Extending a lower bound as orbitals are added: two C–N π bonds and one empty orbital of CN⁺ at 2.30 Å

CN⁺, with its nuclei 2.30 Å apart along z. We keep 4 electrons in 5 localized RHF/cc-pVTZ orbitals, and freeze the other 8. Filled in the mean field: 1 = πx(C–N), 2 = πy(C–N). Empty: 3 = πx*(C–N), 4 = πy*(C–N), 5 = pz(C).

Let a_p and b_p remove an up and a down electron from orbital p, and E_pq = a_p†a_q + b_p†b_q. Then H = Σ h_pq E_pq + ½ Σ (pq|rs) (E_pq E_rs − δ_qr E_ps) is defined by these rounded integrals, with h_pq = h_qp and (pq|rs) = (qp|rs) = (rs|pq). Any others are set to zero. That can drop small repulsion integrals, apart from their mean field, which we add to h. With that and the rounding, this H is only a model of the active space. Energies are in millihartree.
h11 = −2011, h22 = −2011, h33 = −1730, h44 = −1730, h55 = −1603, h13 = 282, h24 = 282
(11|11) = 478, (11|22) = 439, (11|33) = 391, (11|44) = 365, (11|55) = 320, (22|22) = 478, (22|33) = 365, (22|44) = 391, (22|55) = 320, (33|33) = 469, (33|44) = 429, (33|55) = 467, (44|44) = 469, (44|55) = 467, (55|55) = 621
(12|12) = 19, (13|13) = 170, (14|14) = 13, (15|15) = 10, (23|23) = 13, (24|24) = 170, (25|25) = 10, (34|34) = 20, (35|35) = 23, (45|45) = 23
(11|13) = −106, (11|24) = −92, (22|13) = −92, (22|24) = −106, (33|13) = 58, (33|24) = 48, (44|13) = 48, (44|24) = 58, (55|13) = 136, (55|24) = 136
(12|14) = −7, (12|23) = −7, (12|34) = 13, (13|24) = 145, (14|23) = 13, (14|34) = 5, (15|35) = 13, (23|34) = 5, (25|45) = 13

We have numbered the empty orbitals roughly in order of falling occupation, from a preliminary diagonalization of the whole active space. We begin with orbitals 1 to 4, dropping every term of H that has another, and then bring back orbital 5. H, E₀, the operators and the sums over orbitals always refer to the orbitals kept so far.

E₀ is the lowest energy of this finite-basis H for 4 electrons with total spin 0. ⟨H⟩ is linear in the moments γ_pq = ⟨E_pq⟩ and Γ(pq|rs) = ⟨E_pq E_rs⟩ − δ_qr γ_ps, the spin-free one- and two-electron reduced density matrices (RDMs). As H is real, we can take the state to be real, with γ_pq = γ_qp and Γ(pq|rs) = Γ(rs|pq) = Γ(qp|sr). Minimizing ⟨H⟩ over all values of the moments that meet a chosen set of necessary conditions is a semidefinite program, and gives a lower bound (the variational 2-RDM method, or bootstrap).

Our operators are the excitations E_pq, the triplet excitations M_pq = √6 b_p†a_q, the singlet pairs S_pq = b_q a_p + b_p a_q, the triplet pairs T_pq = √6 a_q a_p, the hole pairs S† and T†, and c_p = √2 a_p and c†. The square roots only clear fractions. Averaging a state over all directions of its spin leaves γ and Γ unchanged, so we always do so, for trial states too. Then γ and Γ determine the averages of our operators' products. Normal ordering gives
⟨M_pq†M_rs⟩ = 3δ_pr γ_qs − Γ(qp|rs) − 2Γ(qs|rp)
⟨S_pq†S_rs⟩ = Γ(pr|qs) + Γ(ps|qr)

The N-representability conditions that we impose are:
- Sum rules, two for the number of electrons and one for the total spin: Σ γ_pp = 4, Σ_r Γ(pq|rr) = 3γ_pq and Σ_r Γ(pr|rq) = 0.
- Box bounds: 0 ≤ γ_pp ≤ 2, 0 ≤ Γ(pp|qq) ≤ 4, and any other γ is within ±1 and Γ within ±2.
- ⟨A†A⟩ ≥ 0 for each single operator A above.
- The square O†O has ⟨O†O⟩ ≥ 0 for every real combination O of the operators in a chosen basis, so that their moment matrix ⟨A†B⟩ is positive semidefinite. It has a block for each type of operator, and the constant 1 counts as type E. Complete blocks give the P (S, T), Q (S†, T†) and G (E, M) conditions.

This H is small enough to diagonalize, so we do that first. To make a trial state, we take the main kets of the exact lowest state, and optimize and round their amplitudes. This trial state, which we don't normalize, gives an upper bound. In its kets, pq creates the singlet pair a_p†b_q† + a_q†b_p†, and pp creates a_p†b_p†.
ψ = 50|11 22⟩ − 18|11 44⟩ − 18|22 33⟩ + 7|13 44⟩ + 7|24 33⟩ − 6|13 24⟩ + 5|12 34⟩ + 3|11 24⟩ + 3|13 22⟩
Its energy is U ≈ −5587.989. The orbitals hold 1.65, 1.65, 0.35 and 0.35 electrons. By the gap we mean U minus the lower bound, and by a gain or loss a rise or fall of the lower bound. We also solve with complete blocks beforehand, and use that bound and E₀ to judge our progress and decide when to stop.

We start with these operators in the basis:
Complete blocks: E, M, S
The bound is then −5643.9.

At each step we look for single operators or small groups that would rule out the current minimizer, and shortlist them, mainly by cheap estimates that use ψ. We try each candidate by solving again, and keep the one that raises the bound most per operator. Those that we show or work through are picked afterwards: the winner, and a sample that favours large gains and violations. Choices are made before rounding, and ties or very near ties are broken arbitrarily. Gains, losses and computed bounds follow from the rounded gaps, so a very small gain or loss shows as zero. Moments, matrix entries, weights and other diagnostics are each rounded from unrounded values, so they can disagree in the last digits, or show as zero when small. Numbers are computed in floating point unless they are called proved. Proved bounds are rounded outwards, and the windows between them come from the printed numbers. By the minimizer we mean the optimal moments, taken near their analytic centre if they aren't unique.

We add nothing here, and accept this gap against the 43.3 that complete blocks would leave. We try removing each operator in turn, and drop 11 that add little. We keep these, with a gap of 59.2:
Complete blocks: S
Block E: all but E11, E12, E14, E23, E32, E34 and E41
Block M: all but M11, M22, M32 and M34

The sum-of-squares certificate for the conditions that we chose, rounded to rational numbers and verified in exact arithmetic, proves E₀ ≥ −5647.2.

With the trial state, we have proved −5647.2 ≤ E₀ ≤ −5587.9, a window of 59.3. Our earlier diagonalization gave E₀ ≈ −5588.5, so the lower bound is off by 58.7 and the upper by 0.6.

Now bring back orbital 5, pz(C). That can lower E₀, so the last lower bound need not hold.

As before, we first diagonalize H, solve with complete blocks, and make a trial state:
ψ = 50|11 22⟩ − 18|11 44⟩ − 18|22 33⟩ + 7|13 44⟩ + 7|24 33⟩ − 6|13 24⟩ + 5|12 34⟩ + 3|11 24⟩ + 3|13 22⟩
Its energy is U ≈ −5587.989. The orbitals hold 1.65, 1.65, 0.35, 0.35 and 0.00 electrons.

With the basis that we have, the bound is −7316.

The dual solution is a certificate: it writes ⟨H⟩ as the bound plus nonnegative terms, such as weighted squares. A term's slack is its value in ψ, so the slacks add up to the gap and show where the bound, or ψ, falls short. In a tight certificate, an operator's square can therefore have a large weight only if the operator nearly annihilates ψ. A certificate's split into squares isn't unique, so squares that we quote in different places can come from different splits.

No operator in the basis acts on the new orbital yet. So for as long as box bounds account for over 30% of the gap, we try whole classes of operators that do, and keep the class that gains most per operator if it closes at least a fifth of the gap. The gap is 1728.
Slack in each block or other part of the certificate, leaving out any that rounds to zero: box bounds 607, single operators 78, E 283, M 282, S 478.
Terms with most slack, taking at most one from each block: the square of S13 − 0.78 S11 + 0.31 S33 + 0.08 S24 + … with weight 162 has 406; 110(2 + Γ(12|41)) has 217; the square of E33 − 0.98 E13 + 0.54 E44 − 2.25 + … with weight 102 has 198.
The off-diagonal moments that lower the minimizer's energy most, relative to ψ, are Γ(24|55) = −2 (0.00 in ψ; coefficient 272 in ⟨H⟩, counting every term with this moment), Γ(13|55) = −1.90 (0.00 in ψ; coefficient 272 in ⟨H⟩), Γ(11|24) = 1.97 (0.01 in ψ; coefficient −184 in ⟨H⟩) and γ13 = −0.58 (−0.11 in ψ; coefficient 564 in ⟨H⟩).
add | gain
E15, E25, E35, E45 | 197
E15, E25, E35, E45, E51, E52, E53, E54, E55 | 1625
E51, E52, E53, E54 | 95
M15, M25, M35, M45 | 543
M15, M25, M35, M45, M51, M52, M53, M54, M55 | 906
M51, M52, M53, M54 | 13
S15, S25, S35, S45, S55 | 624
S15†, S25†, S35†, S45†, S55† | 155
T15, T25, T35, T45 | 448
T15†, T25†, T35†, T45† | 37
We keep E15, E25, E35, E45, E51, E52, E53, E54 and E55.

If a square averages to −v at the minimizer, forcing it up to zero should raise the bound by about kv²/2, where k is its stiffness. A new operator often gains more than that, since it allows other squares too. One extra solve gives the stiffness of every square: 1/k = gᵀ(∇²Φ)⁻¹g, where g is the gradient of that average with respect to the independent moments, and Φ = −μ Σ log det is the interior-point solver's barrier, summed over the blocks and scalar inequalities, at the central path's point with μ = gap/200.

Step 1. The gap is 102.8. We try 22 candidates, and show 10.
add | lowest eigenvector of the enlarged matrix | eigenvalue −v | eigenvector's square in ψ | k | kv²/2 | gain
E12 | 0.7 E21 + 0.6 E43 + 0.5 E12 | −0.24 | 0.090 | 19 | 0.5 | 0.8
E12, E14, E34 | 0.6 E12 + 0.5 E21 + 0.4 E34 − 0.4 E14 + … | −0.53 | 0.048 | 12 | 1.7 | 1.4
E41 | 0.8 E21 + 0.6 E43 − 0.3 E41 | −0.052 | 0.10 | 57 | 0.1 | 0.1
M11 | 0.7 M11 + 0.6 M13 − 0.3 M44 + 0.2 M24 + … | −0.41 | 0.11 | 13 | 1.1 | 3.9
M25, M45, M52 | 0.7 M25 − 0.5 M52 − 0.5 M45 | −1.9 | 1.3 | 1.1 | 2.0 | 2.6
M25, M52, M54 | 0.8 M25 − 0.4 M52 + 0.4 M54 | −1.7 | 1.2 | 1.0 | 1.4 | 1.1
M25, M54 | 0.8 M25 + 0.6 M54 | −0.86 | 0.35 | 3.7 | 1.4 | 0.9
M32 | 0.6 M12 + 0.6 M14 − 0.3 M21 − 0.3 M32 + … | −0.25 | 0.29 | 14 | 0.4 | 0.2
S55 | 0.7 S55 + 0.4 S22 + 0.3 S11 − 0.3 S24 + … | −2.4 | 0.62 | 2.5 | 7.2 | 3.5
S11†, S22†, S55† | 0.7 S22† + 0.6 S11† + 0.5 S55† | −1.1 | 1.4 | 3.5 | 2.1 | 1.2
We keep M11, which flips the spin in πx(C–N). The new certificate has M11 in the square of M13 − 0.64 M33 + 0.47 M11 − 0.13 M44 + …, with weight 16, and its cross terms with M11 supply 4.0 of the coefficient 13 of Γ(14|41) in ⟨H⟩.

Step 2. The gap is 98.9. We try 22 candidates, and show 9.
Slack by part: E 71, M 5, S 23.
(a) The minimizer has Γ(25|25) = −0.74 (0.00 in ψ; coefficient 10 in ⟨H⟩), Γ(15|35) = 0.42 (0.00 in ψ; coefficient 26 in ⟨H⟩), Γ(11|33) = 0.15, Γ(12|32) = 0.21, Γ(13|31) = 0.13, Γ(22|22) = 0.83 and Γ(55|55) = 0. For O = S55 − 0.7 S13 + 0.6 S22,
⟨O†O⟩ = 2Γ(55|55) + 0.49[Γ(11|33) + Γ(13|31)] + 0.72Γ(22|22) − 2.8Γ(15|35) + 2.4Γ(25|25) − 1.68Γ(12|32) = 0.00 + 0.14 + 0.60 − 1.18 − 1.78 − 0.35 = −2.57, against 1.2 in ψ.
Adding S55 would give the enlarged matrix the lowest eigenvalue −2.5, whose eigenvector's square has stiffness 2.8, which suggests a gain of 8.8. It gains 6.2.
(b) The minimizer has Γ(25|25) = −0.74 (0.00 in ψ; coefficient 10 in ⟨H⟩) and Γ(22|55) = 0.56 (0.00 in ψ). For A = M25, B = M52 and C = M45,
⟨A†A⟩ = 3γ55 − 2Γ(22|55) − Γ(25|52) = 0.10
⟨A†B⟩ = −3Γ(25|25) = 2.21, ⟨B†B⟩ = 3γ22 − 2Γ(22|55) − Γ(25|52) = 2.49
⟨A†C⟩ = −2Γ(24|55) − Γ(25|54) = 0.80, ⟨B†C⟩ = −3Γ(25|45) = −1.32, ⟨C†C⟩ = 3γ55 − 2Γ(44|55) − Γ(45|54) = 1.28
So O = A − 0.7B − 0.5C has ⟨O†O⟩ = −3.2, against 2.4 in ψ.
Adding M25, M45 and M52 would give eigenvalue −1.8 and stiffness 1.1, so we expect 1.8. They gain 1.8, though none of them helps alone.
(c) The minimizer has Γ(22|55) = 0.56 (0.00 in ψ), γ22 = 1.25, γ55 = 0.45 and Γ(25|52) = 0.15. For O = M25 − 0.6 M52,
⟨O†O⟩ = [3γ55 − 2Γ(22|55) − Γ(25|52)] + 0.36[3γ22 − 2Γ(22|55) − Γ(25|52)] + 3.6Γ(25|25) = 0.08 + 0.89 − 2.66 = −1.69, against 1.8 in ψ.
Adding M25 and M52 would give eigenvalue −1.2 and stiffness 1.4, so we expect 1.0. They gain 0.7, though neither helps alone.
Gains from other candidates: E12 → 0.6; E12 and E23 → 1.1; M22 → 0.8; M25 and M45 → 0.6; M32 → 0.1; S11†, S22† and S55† → 1.3.
We keep S55, which takes a singlet pair from pz(C). Since S55 takes an electron from the nearly empty pz(C), it nearly annihilates ψ, and its square averages to about 0 there. The new certificate has S55 in the square of S55 + 0.31 S24 + 0.31 S13 + 0.29 S33 + …, with weight 18, and its cross terms with S55 supply 21 of the coefficient 23 of Γ(35|35) in ⟨H⟩.

Step 3. The gap is 92.7. We try 22 candidates, and show 10.
Terms with most slack: the square of E55 + 0.67 E24 + 0.6 E44 + 0.6 E13 + … with weight 200 has 44; the square of S13 + 0.84 S24 − 0.67 S22 − 0.56 S11 + … with weight 10 has 23.
add | eigenvector | −v | in ψ | k | kv²/2 | gain
E12 | 0.6 E43 + 0.6 E21 + 0.5 E12 | −0.29 | 0.10 | 15 | 0.6 | 0.8
E12, E34 | 0.6 E12 + 0.5 E21 + 0.5 E34 + 0.4 E43 | −0.52 | 0.009 | 8.2 | 1.1 | 0.9
M22 | 0.6 M24 + 0.5 M22 + 0.5 M11 + 0.4 M13 + … | −0.21 | 0.027 | 45 | 1.0 | 0.8
M25, M45 | 0.9 M25 − 0.4 M45 | −0.34 | 0 | 31 | 1.8 | 1.0
M32 | 0.7 M14 + 0.6 M12 − 0.3 M21 − 0.2 M32 + … | −0.17 | 0.19 | 25 | 0.4 | 0.3
M55 | 0.5 M13 + 0.5 M24 − 0.5 M55 − 0.3 M44 + … | −0.20 | 0.17 | 37 | 0.7 | 0.8
S25, S45 | 0.9 S45 + 0.5 S25 | −0.38 | 0 | 680 | 49 | 19.6
S11†, S13†, S22† | 0.6 S13† − 0.6 S11† − 0.5 S22† | −0.49 | 0.23 | 30 | 3.6 | 2.3
S11†, S22†, S24† | 0.6 S22† − 0.6 S24† + 0.5 S11† | −0.41 | 0.23 | 57 | 4.8 | 4.4
T13, T24 | 0.7 T24 + 0.7 T13 | −0.58 | 0.040 | 1.6 | 0.3 | 0.2
We keep S25 and S45. Since S25 takes an electron from the nearly empty pz(C), it nearly annihilates ψ, and its square averages to about 0 there. The new certificate has S25 in the square of S45 + 0.61 S25, with weight 46, and its cross terms with S25 supply 55 of the coefficient 272 of Γ(24|55) in ⟨H⟩.

Step 4. The gap is 73.1. We try 22 candidates, and show 9.
Slack by part: E 45, M 6, S 22.
add | eigenvector | −v | in ψ | k | kv²/2 | gain
E12 | 0.7 E43 + 0.6 E12 + 0.5 E21 | −0.42 | 0.12 | 9.3 | 0.8 | 0.5
E12, E23, E34 | 0.5 E12 + 0.5 E21 + 0.5 E43 + 0.5 E34 + … | −0.78 | 0.009 | 5.9 | 1.8 | 1.0
E32 | 0.7 E43 + 0.7 E21 − 0.2 E32 | −0.039 | 0.052 | 36 | <0.1 | 0.0
M22 | 0.5 M11 + 0.5 M13 + 0.5 M24 + 0.4 M22 + … | −0.16 | 0.029 | 44 | 0.6 | 1.1
M55 | 0.5 M13 − 0.5 M44 + 0.4 M24 − 0.4 M55 + … | −0.15 | 0.075 | 35 | 0.4 | 1.1
S15, S35 | 0.8 S35 + 0.5 S15 | −0.43 | 0 | 330 | 31 | 14.1
S11†, S13†, S22† | 0.6 S13† − 0.6 S22† − 0.5 S11† | −0.57 | 0.25 | 29 | 4.7 | 2.3
T13, T24 | 0.7 T24 + 0.7 T13 | −1.0 | 0.04 | 1.4 | 0.7 | 0.5
T14, T23 | 0.7 T23 + 0.7 T14 | −0.20 | 0.079 | 5.5 | 0.1 | 0.3
We keep S15 and S35.

With 15 operators added, the gap is 59.0. We stop here, and accept this gap against the 43.3 that complete blocks would leave. We try removing each operator in turn, and drop 13 that add little. We keep these, with a gap of 61.1:
Complete blocks: S
Block E: 1, E13, E21, E22, E24, E31, E33, E42, E43, E44, E55
Block M: M12, M13, M14, M21, M23, M33, M43, M44

The sum-of-squares certificate for the conditions that we chose, rounded to rational numbers and verified in exact arithmetic, proves E₀ ≥ −5649.1. These are some of its main squares:
weight | operator | slack
165 | E55 + 0.72 E13 + 0.71 E24 + 0.62 E44 + … | 41
34 | S34 + 0.58 S14 + 0.56 S23 + 0.39 S12 | 1
33 | S24 + 0.66 S44 + 0.27 S13 + 0.17 S22 + … | 2
26 | S13 + 0.8 S33 + 0.25 S11 − 0.13 S44 + … | 1
7.1 | S44 + 0.82 S33 + 0.73 S22 + 0.67 S11 | 10
To see why S34 and S12 go together, note that S34|12 34⟩ = −2 S12|11 22⟩ and S34|13 24⟩ = S12|11 22⟩. In ψ, |12 34⟩, |13 24⟩ and |11 22⟩ have amplitudes 5, −6 and 50, so they cancel in S34 + 0.32 S12. Its square averages to 0.082 in ψ, against 0.19 for S34 alone.
Note that S33|22 33⟩ = S11|11 22⟩. These kets have amplitudes −18 and 50 in ψ, so they cancel in S33 + 0.36 S11. Its square averages to 0.18 in ψ, against 0.45 for S33 alone.
Note that S44|11 44⟩ = S22|11 22⟩. These kets have amplitudes −18 and 50 in ψ, so they cancel in S44 + 0.36 S22. Its square averages to 0.18 in ψ, against 0.45 for S44 alone.

With the trial state, we have proved −5649.1 ≤ E₀ ≤ −5587.9, a window of 61.2. Our earlier diagonalization gave E₀ ≈ −5588.5, so the lower bound is off by 60.6 and the upper by 0.6.

Here is a summary, with the gaps that complete blocks would leave, alone and with the T1 and T2 conditions (⟨O†O + OO†⟩ ≥ 0 for every cubic O):
orbitals | operators kept | gap | with P, Q and G | with T1 and T2 too
4 | 32 | 59.2 | 43.3 | 39.6
5 | 34 | 61.1 | 43.3 | 39.7